A few dressed operators in place of all of T1 and T2: one C–C π bond and one C–H σ bond of vinylcyclopropane with its H6–C1–C2–C3 dihedral at 115°

Vinylcyclopropane (C₅H₈, SMILES C=CC1CC1, with its heavy atoms numbered from the left), turned about its C1–C2 bond so that the dihedral H6–C1–C2–C3 is 115° (from 180°). Bond lengths in Å: C1–C2 1.32; C1–H7 1.08. We keep 4 electrons in 4 atom-centred combinations of RHF/6-31G orbitals, and freeze the other 34. They are 1 = sp(C1→H7), 2 = s(H7), 3 = p(C1), 4 = p(C2).

H = Σ h_pq E_pq + ½ Σ (pq|rs)(E_pq E_rs − δ_qr E_ps), where E_pq = a_p†a_q + b_p†b_q, and a and b annihilate up and down electrons. Our bounds are for this finite model, defined by these rounded integrals, with h_pq = h_qp, (pq|rs) = (qp|rs) = (rs|pq) and all others zero. All energies are in millihartree.
h11 = −1825, h22 = −1445, h33 = −1608, h44 = −1171, h12 = −423, h13 = −17, h14 = −65, h23 = −80, h24 = 21, h34 = −115
(11|11) = 806, (11|22) = 494, (11|33) = 597, (11|44) = 317, (22|22) = 818, (22|33) = 374, (22|44) = 231, (33|33) = 588, (33|44) = 328, (44|44) = 614
(12|12) = 13, (13|13) = 65, (14|14) = 2, (23|23) = 5, (34|34) = 5
(11|12) = −1, (11|13) = 11, (11|14) = −9, (11|23) = 2, (11|24) = 1, (11|34) = −19, (22|12) = 20, (22|13) = 21, (22|14) = −6, (22|23) = 13, (22|24) = 2, (22|34) = −5, (33|12) = −11, (33|13) = 14, (33|14) = −3, (33|23) = −2, (33|24) = 1, (33|34) = −12, (44|12) = −6, (44|13) = 8, (44|23) = −2, (44|24) = 3, (44|34) = −14
(12|13) = 1, (12|23) = 2, (12|34) = 1, (13|14) = −5, (13|23) = 4, (13|24) = 1, (13|34) = −1, (14|34) = 1

Can we bound the energy E of the lowest singlet to within 0.1 with a few well-chosen sums of cubic operators? The variational 2-RDM (two-electron reduced density matrix) lower bound, or bootstrap, is a semidefinite program. Its unknowns are the one- and two-body moments (expectation values), and it minimizes ⟨H⟩ under conditions that the true state meets. The moments that it finds, the minimizer, need not be those of any state. They can be taken real, and averaged over spin rotations. We start with the sum rules ⟨N⟩ = 4, ⟨E_pq N⟩ = 4⟨E_pq⟩ and ⟨S²⟩ = 0, and with ⟨O†O⟩ ≥ 0 for every O that removes two electrons (the P condition), adds two (Q) or moves one (G). The three-index conditions T1 and T2 are large, so we impose them only on a few chosen operators, such as eigenvectors of their matrices at the current minimizer. Each can give a separate inequality, or a row of a small matrix, which covers their combinations too. At each step we try further conditions, shortlist them by their results, and from that list keep the cheapest that meets the target, or else the cheapest that gains at least two thirds as much as the best.

For orbital 1, say, α1 = a1†a1, β1 = b1†b1, α1′ = 1 − α1, n1 = E11, q1 = n1 − 1, and S1 is its spin. A configuration lists the number of electrons in each orbital. The upper bound comes from a trial state, here the lowest singlet eigenvector, at −4652.132. Its main configurations, with their weights rounded down, are 1111 41.0%, 2011 18.8%, 1120 10.9%, 0211 10.4%, 1102 6.1%, 2020 4.3%. Numbers are computed in floating point unless they are called proved. Proved bounds are rounded outwards. Unproved energies and gains can be off by 1 in their last digit, as we round them so that they add up. Working uses the printed numbers, an expectation value given without working uses the unrounded moments, and a 0 may be a small number rounded.

Step 1. P, Q and G give −4653.659, which leaves a gap of 1.527. We show a few of the moments, rounded, in units of 10⁻⁴. We mostly pick ones that differ a lot from the trial state's, or that a test below depends on.
moment | meaning | trial state | minimizer
S1·S2 | spin correlation of sp(C1→H7) and s(H7) | −4343 | −4394
S1·S3 | spin correlation of sp(C1→H7) and p(C1) | 211 | 250
S1·S4 | spin correlation of sp(C1→H7) and p(C2) | −234 | −261
S2·S3 | spin correlation of s(H7) and p(C1) | −232 | −259
S2·S4 | spin correlation of s(H7) and p(C2) | 207 | 247
E31² | a pair from sp(C1→H7) to p(C1) | −78 | −93
E31E41 | electrons from sp(C1→H7) to p(C1) and from sp(C1→H7) to p(C2) | 47 | 159
Against the trial state, the minimizer changes the terms of H that move no electrons by −2.75. Among the others, it saves most on moving two electrons from sp(C1→H7) to p(C1) and p(C2) (−0.11), then a pair from sp(C1→H7) to p(C1) (−0.10), then two electrons from sp(C1→H7) and s(H7) to p(C1) (−0.07).

Erdahl's T1 condition is ⟨O†O + OO†⟩ ≥ 0 for any sum O of products of three annihilators. The three-body terms cancel. T2 is like T1, but for products of a creator followed by two annihilators.
We count one eigenvector for each spin multiplet, and mark the quartets with a star. T1's lowest eigenvalues are −25, −24, −24, −23, −6.2, −4.4. T2's lowest eigenvalues are −43, −42, −41, −38, −29, −28. The lowest eigenvector of T2 begins 0.32 a4†b3a2 + 0.31 a3†b3a1 − 0.24 a3†b4a1 + 0.24 b3†b3b1 − 0.23 a4†b4a2. These terms carry 37% of its weight, and on their own give ⟨O†O + OO†⟩ = 349, so the small terms are what makes it negative.

To find the numbered tests, we scan thousands of simple three-index inequalities at the minimizer, and pick a few that it breaks, favouring short ones with a large estimated gain.

(1) This tests the amplitude for moving two electrons from sp(C1→H7) and p(C1) to p(C2) with the T1 operators u = a1a2b3, v = a1b2a3 and w = a2a4b4, writing (u,v) for ⟨u†v + vu†⟩.
(u,u) = ⟨α1α2β3 + α1′α2′β3′⟩ = ⟨1 − α1 − α2 − β3 + α1α2 + α1β3 + α2β3⟩ = 10000 − 5587 − 4416 − 5371 + 8 + 2866 + 2506 = 6
(v,v) = ⟨α1β2α3 + α1′β2′α3′⟩ = ⟨1 − α1 − β2 − α3 + α1β2 + α1α3 + β2α3⟩ = 10000 − 5587 − 4416 − 5371 + 2937 + 3033 + 2506 = 3102
(w,w) = ⟨α2α4β4 + α2′α4′β4′⟩ = ⟨1 − α2 − α4 − β4 + α2α4 + α2β4 + α4β4⟩ = 10000 − 4416 − 4626 − 4626 + 2075 + 1910 + 1083 = 1400
(u,v) = ⟨−a2†b3†b2a3⟩ = −173
(u,w) = ⟨−a4†b4†b3a1⟩ = −64
(v,w) = 0
For O = 20u + v + w, (O,O) = 400(6) + 3102 + 1400 + 40(−173) + 40(−64) + 2(0) = −2578, which is impossible. The trial state gives 1218.

T2′ extends T2 by letting each of its two squares add its own single annihilators, on any of the same orbitals, to O. Three sets in braces give the orbitals for each of O's three factors. Eigenvectors halfway to the trial state are taken at the mean of its moments and the minimizer's.
A condition's cost is its number of Lagrange multipliers: one for an equation or inequality, and r(r + 1)/2 for each spin block with r rows, which makes 424 for P, Q and G. Its gain is the rise in the bound when we add it and solve again.
To search for good orbitals for a type of condition, we estimate the gains of many choices, solve with up to three of the most promising, and list the best. Other candidates may just take the orbitals of a numbered test. In all we solve with 13 conditions, and list 11.
condition | cost | gain
lowest T1 eigenvector | 1 | 0.891
4 lowest T1 eigenvectors as separate inequalities | 4 | 1.067
4 lowest T2 eigenvectors as separate inequalities | 4 | 1.041
(1) with any coefficients | 6 | 0.370
8 lowest T2 eigenvectors as separate inequalities | 8 | 1.072
4 lowest T1 eigenvectors as one matrix | 10 | 1.119
4 lowest T1 eigenvectors halfway to the trial state as one matrix | 10 | 1.140
4 lowest T2 eigenvectors as one matrix | 10 | 1.085
4 lowest T2 eigenvectors halfway to the trial state as one matrix | 10 | 1.120
T2 on {1,2}†{4}{3,4} | 24 | 0.146
T2′ on the commutators [H, a_p] | 78 | 0.000
We keep the lowest T1 eigenvector, and the gap falls to 0.636.

Step 2.
moment | meaning | trial state | minimizer
q1q4 | excess electrons in sp(C1→H7) times excess electrons in p(C2) | 97 | 152
q2q3 | excess electrons in s(H7) times excess electrons in p(C1) | 94 | 148
q3q4 | excess electrons in p(C1) times excess electrons in p(C2) | −2931 | −2941
E31² | a pair from sp(C1→H7) to p(C1) | −78 | −122
E31E42 | electrons from sp(C1→H7) to p(C1) and from s(H7) to p(C2) | 111 | 174

T1's lowest eigenvalues are −19, −17, −14, −12, −3.7, −2.6. T2's lowest eigenvalues are −29, −26, −24, −22, −19*, −19. The lowest eigenvector of T2 begins 0.31 a4†b3a2 − 0.21 a1†b3a3 + 0.21 b4†b3b2 − 0.21 a4†b2a2 + 0.21 a4†b1a1. These terms carry 27% of its weight, and on their own give ⟨O†O + OO†⟩ = 426.

(2) This tests the amplitude for moving two electrons from sp(C1→H7) and s(H7) to p(C1) and p(C2) with the T1 operators u = a3a4b4, v = a1b2a4 and w = a1a3b3.
(u,u) = ⟨α3α4β4 + α3′α4′β4′⟩ = ⟨1 − α3 − α4 − β4 + α3α4 + α3β4 + α4β4⟩ = 4
(v,v) = ⟨α1β2α4 + α1′β2′α4′⟩ = ⟨1 − α1 − β2 − α4 + α1β2 + α1α4 + β2α4⟩ = 2770
(w,w) = ⟨α1α3β3 + α1′α3′β3′⟩ = ⟨1 − α1 − α3 − β3 + α1α3 + α1β3 + α3β3⟩ = 1396
(u,v) = ⟨−a3†b4†b2a1⟩ = −95
(u,w) = ⟨−a4†b4†b3a1⟩ = −64
(v,w) = ⟨−a4†b2†b3a3⟩ = −93
For O = 20u + v + w, (O,O) = 400(4) + 2770 + 1396 + 40(−95) + 40(−64) + 2(−93) = −780, which is impossible. The trial state gives 1099. Mixing in 780/1879 ≈ 42% of the trial state would repair it, so alone it can close at most that much of the gap.

condition | cost | gain
(2) alone | 1 | 0.011
4 lowest T1 eigenvectors as separate inequalities | 4 | 0.195
4 lowest T2 eigenvectors as separate inequalities | 4 | 0.193
8 lowest T2 eigenvectors as separate inequalities | 8 | 0.256
4 lowest T1 eigenvectors as one matrix | 10 | 0.214
4 lowest T2 eigenvectors as one matrix | 10 | 0.204
4 lowest T2 eigenvectors halfway to the trial state as one matrix | 10 | 0.217
4 lowest T1 eigenvectors in one matrix with those kept | 15 | 0.243
8 lowest T1 eigenvectors as one matrix | 36 | 0.409
T2 on {2,3}†{4}{2,3} | 46 | 0.003
We keep the 8 lowest T1 eigenvectors as one matrix, and the gap falls to 0.227.

Step 3. The unit is now 10⁻⁵.
moment | meaning | trial state | minimizer
S1·S2 | spin correlation of sp(C1→H7) and s(H7) | −43435 | −43558
S1·S4 | spin correlation of sp(C1→H7) and p(C2) | −2339 | −2032
S2·S3 | spin correlation of s(H7) and p(C1) | −2316 | −2001
S2·S4 | spin correlation of s(H7) and p(C2) | 2072 | 1805
E21 | an electron from sp(C1→H7) to s(H7) | 97239 | 97249

T1's lowest eigenvalues are −35, −26, −22, −15, −11, −8.3. T2's lowest eigenvalues are −50, −47, −44, −40, −35*, −34. The lowest eigenvector of T2 begins 0.35 a2†b4a4 + 0.33 a3†b4a4 − 0.21 a4†a4b3 + 0.20 b4†b2b1 − 0.20 a4†b2a2. These terms carry 36% of its weight, and on their own give ⟨O†O + OO†⟩ = 5993.

(3) This tests the amplitude for moving two electrons from sp(C1→H7) and s(H7) to p(C1) and p(C2) with the T2 operators u = b4†a1a2, v = b4†a3a4 and w = b3†a1a2.
(u,u) = ⟨α1α2β4′ + α1′α2′β4⟩ = ⟨β4 + α1α2 − α1β4 − α2β4⟩ = 36
(v,v) = ⟨α3α4β4′ + α3′α4′β4⟩ = ⟨β4 + α3α4 − α3β4 − α4β4⟩ = 151
(w,w) = ⟨α1α2β3′ + α1′α2′β3⟩ = ⟨β3 + α1α2 − α1β3 − α2β3⟩ = 86
(u,v) = ⟨a3†a4†a2a1⟩ = −82
(u,w) = ⟨b4†b3 − b4†b3α1 − b4†b3α2⟩ = 26
(v,w) = 0
For O = 7u + 4v − 2w, (O,O) = 49(36) + 16(151) + 4(86) + 56(−82) − 28(26) − 16(0) = −796, which is impossible. The trial state gives 267.

condition | cost | gain
4 lowest T1 eigenvectors as separate inequalities | 4 | 0.087
4 lowest T2 eigenvectors as separate inequalities | 4 | 0.068
(3) with any coefficients | 6 | 0.044
8 lowest T1 eigenvectors as separate inequalities | 8 | 0.088
4 lowest T1 eigenvectors as one matrix | 10 | 0.113
4 lowest T2 eigenvectors as one matrix | 10 | 0.082
4 lowest T2 eigenvectors halfway to the trial state as one matrix | 10 | 0.093
8 lowest T2 eigenvectors as one matrix | 29 | 0.106
T2′ on the commutators [H, a_p] | 78 | 0.000
4 lowest T1 eigenvectors in one matrix with those kept | 91 | 0.168
We keep the 4 lowest T1 eigenvectors in one matrix with those kept, and the gap falls to 0.059.

These three additions cost 128, and meet the target. Leaving out each addition in turn would lose 0.000, 0.000 and 0.168. So step 2's addition, the costliest that the target can spare, could now be dropped, which would save 36 and leave a gap of 0.059. For comparison, P, Q and G would leave 0.036 with all of T1 at a cost of 220, or 0.000 with all of T2′ at a cost of 2928.

For the conditions that we kept, the Lagrange multipliers write H as a constant plus terms with nonnegative expectation values (a sum-of-squares certificate, too long to print). Rounding them and the trial state, checking in exact arithmetic and rounding the result outwards proves −4652.192 ≤ E ≤ −4652.132.
Evaluating the certificate in the trial state shows where the remaining gap is, rounded so as to add up: 0.008 in P, 0.010 in Q, 0.025 in G and 0.016 in step 3's addition. The other conditions have under 0.001 each.